Lowest level of a quantum-well structure with 100 meV barriers

In this cross-section the outer rectangles reach to infinity. The inner columns are 8, 4 and 5 nm wide, and the inner rows, from the top, 4, 5 and 6 nm high.

  1    2    3   [4]   5
  6   [7]  [8]  [9] [10]
[11] [12] [13] [14] [15]
 16   17  [18] [19]  20
 21   22   23  [24]  25

Brackets mark the well material, with V = 0 and effective mass m = 0.35. Elsewhere V = 100 meV and m = 0.4. Bound the lowest level E of −∇·c∇ + V in the plane, where c = (38.1/m) meV·nm², and its binding energy below the continuum of the quantum wells. Then bound the probabilities of some well-occupied rectangles.

Bounds, including those on the binding energy and probabilities, are rounded outwards (lower ones down, upper ones up). Gaps, binding energies and the probabilities' ranges come from the printed bounds.

In meV and nm, c = 108.9 in the well and 95.25 outside. Motion along any one column or row costs at least that line's one-dimensional lowest level ε.

line | well widths | ε ≥
column 1, 6, 11, 16, 21 | 5 nm | 20.2
column 2, 7, 12, 17, 22 | 9 nm | 8.4
column 3, 8, 13, 18, 23 | 15 nm | 3.6
column 4, 9, 14, 19, 24 | unbounded | 0
column 5, 10, 15, 20, 25 | 9 nm | 8.4
row 1, 2, 3, 4, 5 | 5 nm | 20.2
row 6, 7, 8, 9, 10 | unbounded | 0
row 11, 12, 13, 14, 15 | unbounded | 0
row 16, 17, 18, 19, 20 | 9 nm | 8.4
row 21, 22, 23, 24, 25 | 5 nm | 20.2

The outermost lines put the continuum's edge between 8.4822 and 8.4823. With ε as the potential along the other axis, and the smaller c throughout, the adiabatic bound is E ≥ 4.6 by columns and 4.2 by rows. Hard walls around a 9 nm strip give E ≤ 108.9×π²/81 ≤ 13.3, too high to show binding.

Hersch's method gives each shared border its own number p, and adds p∫ψ² over that border to the energy on one side and −p∫ψ² on the other, which changes nothing in total. Each rectangle then separates into intervals with these Robin coefficients at their ends (c∂ψ/∂n + pψ = 0), and E is at least the lowest rectangle's level. The table gives each interval's two coefficients and its ground state, with rounded constants and coordinates measured within the rectangle, and adds up the exact levels, each rounded down.

rectangle | x ends: ground state | y ends: ground state | level ≥
1 | (open, −86): exp(0.903x) | (−37, open): exp(−0.388y) | 100 − 77.7 − 14.4 = 7.9
2 | (86, 8): sin(0.214x + 0.23) | (−96, open): exp(−1.01y) | 100 + 4.3 − 96.8 = 7.5
3 | (−8, −55): cosh(0.591x − 0.14) | (−75, open): exp(−0.787y) | 100 − 33.3 − 59.1 = 7.6
4 | (55, 48): cos(0.365x − 0.95) | (−29, open): exp(−0.266y) | 14.4 − 7.8 = 6.6
5 | (−48, open): exp(−0.504x) | (−81, open): exp(−0.850y) | 100 − 24.2 − 68.9 = 6.9
6 | (open, −77): exp(0.808x) | (−54, 37): cosh(0.569(4−y) + 0.83) | 100 − 62.3 − 30.9 = 6.8
7 | (77, −11): sin(0.0405x + 0.057) | (−9, 96): sin(0.244(4−y) + 0.27) | 0.1 + 6.4 = 6.5
8 | (11, −7): sin(0.0506x + 0.46) | (−7, 75): sin(0.243(4−y) + 0.34) | 0.2 + 6.4 = 6.6
9 | (7, 11): cos(0.175x − 0.35) | (−6, 29): sin(0.172(4−y) + 0.57) | 3.3 + 3.2 = 6.5
10 | (−11, open): exp(−0.101x) | (−5, 81): sin(0.264(4−y) + 0.34) | −1.2 + 7.6 = 6.4
11 | (open, −35): exp(0.322x) | (94, 54): sin(0.404y + 0.44) | −11.3 + 17.7 = 6.4
12 | (35, −17): sinh(0.145x + 0.49) | (67, 9): sin(0.284y + 0.43) | −2.3 + 8.7 = 6.4
13 | (17, −3): cos(0.154x − 0.79) | (15, 7): cos(0.190y − 0.63) | 2.5 + 3.9 = 6.4
14 | (3, 13): cos(0.161x − 0.17) | (14, 6): cos(0.182y − 0.62) | 2.8 + 3.6 = 6.4
15 | (−13, open): exp(−0.119x) | (73, 5): sin(0.271y + 0.38) | −1.6 + 7.9 = 6.3
16 | (open, 0): 1 | (94, −94): exp(0.987y) | 100 − 92.8 = 7.2
17 | (0, −66): cosh(0.693x) | (32, −67): cosh(0.704y + 0.52) | 100 − 45.8 − 47.2 = 7.0
18 | (66, −5): sin(0.250x + 0.39) | (78, −15): sinh(0.0325y + 0.045) | 6.7 − 0.2 = 6.5
19 | (5, 59): sin(0.260(5−x) + 0.45) | (34, −14): sinh(0.0837y + 0.27) | 7.3 − 0.8 = 6.5
20 | (−59, open): exp(−0.619x) | (1, −73): cosh(0.767y + 0.014) | 100 − 36.6 − 56.0 = 7.4
21 | (open, −1): exp(0.0105x) | (open, −94): exp(0.987y) | 100 − 0.1 − 92.8 = 7.1
22 | (1, −88): cosh(0.924x + 0.011) | (open, −32): exp(0.336y) | 100 − 81.4 − 10.8 = 7.8
23 | (88, −53): sinh(0.553x + 0.69) | (open, −78): exp(0.819y) | 100 − 29.2 − 63.9 = 6.9
24 | (53, 94): sin(0.403(5−x) + 0.44) | (open, −34): exp(0.312y) | 17.6 − 10.7 = 6.9
25 | (−94, open): exp(−0.987x) | (open, −1): exp(0.0105y) | 100 − 92.8 − 0.1 = 7.1

Hence E ≥ 6.3, set by rectangle 15. Subdividing tightens this. Each row below uses the optimal p on its grid for the lower bound, and Rayleigh–Ritz with piecewise biquadratic functions for the upper one. Those end in exponential tails.

parts per inner side | per open side | numbers p | lower | upper | gap/binding | time
1 | 1 | 40 | 6.541 | 7.523 | 62% | 6 ms
2 | 2 | 180 | 6.770 | 6.935 | 10% | 20 ms
4 | 4 | 760 | 6.849 | 6.892 | 2.7% | 60 ms
8 | 8 | 3120 | 6.876 | 6.888 | 0.75% | 0.5 s
16 | 17 | 13284 | 6.8841 | 6.8868 | 0.17% | 5.0 s

It binds by 1.5954 to 1.5982 meV (the table divides by the first), where the adiabatic bound allows 3.9 and the certificate 2.2.

Add a potential ±v where the ground state has probability P. As a trial state it gives E(±v) ≤ E ± vP, so with E ≤ 6.8868, Hersch's lower bounds on E(+v) and E(−v) confine P.

place | v | E(+v) ≥ | E(−v) ≥ | proved range of P | best trial state
14 | 1 | 7.0873 | 6.6541 | 20.0% to 23.3% | 21.7%
13 | 1 | 7.0180 | 6.7251 | 13.1% to 16.2% | 14.6%
15 | 0.5 | 6.9352 | 6.8120 | 9.6% to 15.0% | 12.3%
9 | 1 | 6.9910 | 6.7549 | 10.4% to 13.2% | 11.8%
the barrier | 5 | 6.9386 | 6.8107 | 1.0% to 1.6% | 1.3%